Bounds from concavity in the spinless t–V model on the chain at n = 2/5

Spinless fermions move on an infinite one-dimensional lattice. The bonds are j–(j+1). Each site has two bonds.

  H = Σ_bonds [−t T_ij + V n_i n_j],

with T_ij = c†_i c_j + h.c. and n_i = c†_i c_i. Here t = 1 and V = 3. There are n = 2/5 fermions per site, and e is the ground-state energy per site. What do energy bounds at other values of V prove about w = ⟨∂H/∂V⟩ per site, in any ground state at V = 3?

Bounds on e and w are rounded outwards (lower ones down, upper ones up). Gaps come from the printed numbers.

Here w = ⟨n_i n_j⟩, averaged over equivalent terms. The ground state at V = 3 is a trial state at any other V, so e(V) ≤ e(3) + (V − 3)w. A lower bound at a larger V therefore limits w from below, and one at a smaller V from above.

Lower bounds come from Anderson's argument. In a symmetry-averaged state equivalent terms have equal means, so one cell of H − μ Σ n_i has the same mean as any cluster operator h with the same total coefficient for each type of term. That mean is at least the lowest level of h over all particle numbers. The coefficients are optimized on the sites 0 1 2 3 4 5, and then on 0 1 2 3 4 5 6 7 8 9 10 11 12, in 2 s a point. Upper bounds are from matrix-product states of bond dimension up to 56. The gap between the two is given relative to the energy that the upper bound gains over uncorrelated sites, filled at random.

At V = 3, with sites numbered from 1 as listed, the coefficients on six sites, at μ = 0.77, round to
  h = −0.2(T_12 + T_56)/2 − 0.49(T_23 + T_45)/2 − 0.31 T_34 + 0.73(n_1 n_2 + n_5 n_6)/2 + 1.37(n_2 n_3 + n_4 n_5)/2 + 0.9 n_3 n_4 − 0.14(n_1 + n_6)/2 − 0.26(n_2 + n_5)/2 − 0.37(n_3 + n_4)/2.
With 0, 1, 2, … fermions the lowest levels are about 0.00, −0.62, −0.814, −0.817, −0.48, 0.45, 2.23. The proved minimum gives e ≥ −0.8174 + 0.77 × 0.4 = −0.5094. A separate certificate, not shown, has less rounded coefficients, and its own minimum over all particle numbers gives −0.5074.

At V = 6, the coefficients on six sites, at μ = 1.39, round to
  h = −0.18(T_12 + T_56)/2 − 0.5(T_23 + T_45)/2 − 0.32 T_34 + 1.48(n_1 n_2 + n_5 n_6)/2 + 2.76(n_2 n_3 + n_4 n_5)/2 + 1.76 n_3 n_4 − 0.22(n_1 + n_6)/2 − 0.48(n_2 + n_5)/2 − 0.69(n_3 + n_4)/2.
The levels are about 0.00, −0.78, −1.016, −1.017, −0.35, 1.45, 4.61. The proved minimum gives e ≥ −1.0166 + 1.39 × 0.4 = −0.4606. A separate certificate with less rounded coefficients gives −0.4603.

The table's other lower bounds, including all those on 13 sites, come from separate certificates that are not shown. Unless stated otherwise, what follows uses the better lower bound in each row.
V | lower bound, 6 sites | lower bound, 13 sites | upper bound | uncorrelated sites | gap
0 | −0.6264 | −0.6110 | – | – | –
0.75 | −0.5851 | −0.5663 | – | – | –
1.5 | −0.5527 | −0.5310 | −0.5233 | 0.2400 | 1.0%
2.25 | −0.5273 | −0.5032 | – | – | –
3 | −0.5074 | −0.4813 | −0.4722 | 0.4800 | 0.96%
4.5 | −0.4790 | −0.4500 | – | – | –
6 | −0.4603 | −0.4294 | −0.4192 | 0.9600 | 0.74%
9 | −0.4375 | −0.4046 | – | – | –
12 | −0.4243 | −0.3904 | – | – | –

The chords from V = 3 are:
  to 0: w ≤ (−0.4722 + 0.6110)/3 ≤ 0.047
  to 0.75: w ≤ (−0.4722 + 0.5663)/2.25 ≤ 0.042
  to 1.5: w ≤ (−0.4722 + 0.5310)/1.5 ≤ 0.040
  to 2.25: w ≤ (−0.4722 + 0.5032)/0.75 ≤ 0.042
  to 4.5: w ≥ (−0.4500 + 0.4722)/1.5 ≥ 0.014
  to 6: w ≥ (−0.4294 + 0.4722)/3 ≥ 0.014
  to 9: w ≥ (−0.4046 + 0.4722)/6 ≥ 0.011
  to 12: w ≥ (−0.3904 + 0.4722)/9 ≥ 0.009
So 0.014 ≤ w ≤ 0.040, from V = 4.5 and 1.5. The trial state has 0.027 (uncertified). With six sites the range is 0.005 to 0.051. The short chord to 2.25 is not the best, and over so small a step the gap 0.0091 amounts to 0.012 in w.

At V = 1.5 the best chords go to 3 and 0.75: w ≥ (−0.4813 + 0.5233)/1.5 ≥ 0.028 and w ≤ (−0.5233 + 0.5663)/0.75 ≤ 0.058, against 0.043 in the trial state.
At V = 6 the best chords go to 9 and 4.5: w ≥ (−0.4046 + 0.4192)/3 ≥ 0.004 and w ≤ (−0.4192 + 0.4500)/1.5 ≤ 0.021, against 0.011 in the trial state.
Thus w falls by at least 0.007 from V = 1.5 to 6. Concavity also fills in the table: e(3.75) is at least the average of −0.4813 and −0.4500, so at least −0.4657, and at most −0.4722 + 0.75 × (0.040) ≤ −0.4422.